Gap between bands 1 and 2 in the continuum model of graphene twisted by 1.1°, with a 100 meV bias

Write wave vectors in the basis of two unit moiré reciprocal vectors, the second 60° anticlockwise of the first, so that G has integer entries and K = (1/3, 1/3). In one valley and in meV, layer 1 has 330 σ·p + 50 with p = k + G + K, and layer 2 has 330 σ·p − 50 with p = k + G − K. Tunnelling from 2 to 1 is T = Σ (60 + 110 σ·n) exp(iq·r), over q = (−1/3, −1/3), (2/3, −1/3), (−1/3, 2/3), where n is q's direction turned anticlockwise by 90°. Number the bands in order as …, −1, 1, …, continuing from the bare cones. Bound Δ = min E₂(k) − max E₁(k).

Bounds, including those on ‖W‖ and |k| below, are rounded outwards (lower ones down, upper ones up). Percentages and bounds on Δ come from the printed numbers.

T is 60 times one sum of three phases on its diagonal, and 110 times two others off it, and the three sums' squared sizes add up to 9. So W, which is all of H but the kinetic term, has ‖W‖ ≤ 3√(60² + 110²) + 50 ≤ 426.

H has no lowest level, so a truncated matrix A gives no bound by itself. In the window |E| < 160, and for |k| ≤ 0.578, an omitted wave keeps a margin d = 330(|G ± K| − 0.578) − 426 − 160. If every d is positive, the omitted block of H − E has an inverse between ±1/d, even while W is being switched on. So by the Schur complement, with N states kept, bands 1 and 2 lie between levels N/2 + 1 and N/2 + 2 of A − R and the same levels of A + R, where R = Σ W|p⟩⟨p|W/d over the omitted states. A bound counts only if it falls inside the window. Where a coarse search puts the edges:

states | least d | E₁ at Γ, in A | certified | E₂ at (0, 1/12), in A | certified
24 | 330(√(7/3) − 0.578) − 586 ≈ −273 | 6.96 | no bound | 56.60 | no bound
48 | 330(√(13/3) − 0.578) − 586 ≈ −90 | 6.98 | no bound | 55.38 | no bound
108 | 330(√(25/3) − 0.578) − 586 ≈ 176 | 6.819 | [6.806, 6.834] | 55.360 | [55.347, 55.371]

In A, E₁ is too high with 24 or 48 states, and E₂ is too high with 24 or 48 states. Threefold rotations leave 1/3 of the zone, a polygon with corners Γ = (0, 0), M′ = (1/2, −1/2), M = (0, 1/2), K′ = (2/3, −1/3) and K = (1/3, 1/3).

k | bare cones | E₁ | E₂
Γ | 191, 191 | [6.8, 6.9] | [58.3, 58.4]
M′ | 95, 95 | [2.7, 2.9] | [108.3, 108.6]
K | 0, 191 | [1.4, 1.7] | [130.9, 131.5]
K′ | 0, 191 | [−1.5, −1.1] | [99.6, 100.1]

A is affine in k. On a triangle, the top Ritz value of A + R in the centre's states up to band 1 is convex, and so greatest at a corner. Six triangles give E₁ ≤ 33.2:

corners | top Ritz value there
Γ, M, (1/6, 1/6) | 27.4, 18.2, 9.0
Γ, (1/3, −1/6), K | 26.6, 14.8, 30.9
Γ, M′, (1/3, −1/6) | 31.4, 14.3, 4.6
(1/6, 1/6), M, K | 10.0, 10.7, 7.9
(1/3, −1/6), M′, K′ | 7.6, 9.3, 4.7
(1/3, −1/6), K′, K | 8.6, 13.2, 33.2

For E₂, add to A − R a large multiple of the projector on the centre's states up to band 1. By its rank, the least eigenvalue is still at most the level that bounds E₂. That is concave, and so least at a corner. Six triangles give E₂ ≥ 24.1:

corners | least eigenvalue there
Γ, M, (1/6, 1/6) | 25.2, 98.1, 76.9
Γ, (1/3, −1/6), K | 24.1, 59.9, 109.2
Γ, M′, (1/3, −1/6) | 26.8, 95.9, 74.7
(1/6, 1/6), M, K | 77.9, 101.3, 126.5
(1/3, −1/6), M′, K′ | 74.9, 99.1, 94.2
(1/3, −1/6), K′, K | 70.4, 82.9, 100.1

Conversely, E₁ ≥ 6.806 at Γ and E₂ ≤ 55.19 at (1/64, 1/16), found by the bisection below, so Δ ≤ 48.384. The slack is the distance to that, as a share of its size. Now bisect the worst cell repeatedly, each half keeping its parent's bound if that is better.

triangles | max E₁ ≤ | min E₂ ≥ | Δ ≥ | slack | time
6 + 6 | 33.2 | 24.1 | −9.1 | 119% | 0.2 s
24 + 24 | 10.7 | 53.9 | 43.2 | 11% | 0.97 s
100 + 100 | 6.92 | 55.12 | 48.20 | 0.38% | 4.3 s

So 48.20 ≤ Δ ≤ 48.384 meV. Discarding the cells whose bounds rule them out puts the minimum within 0.087 of (1/64, 1/16), up to symmetry.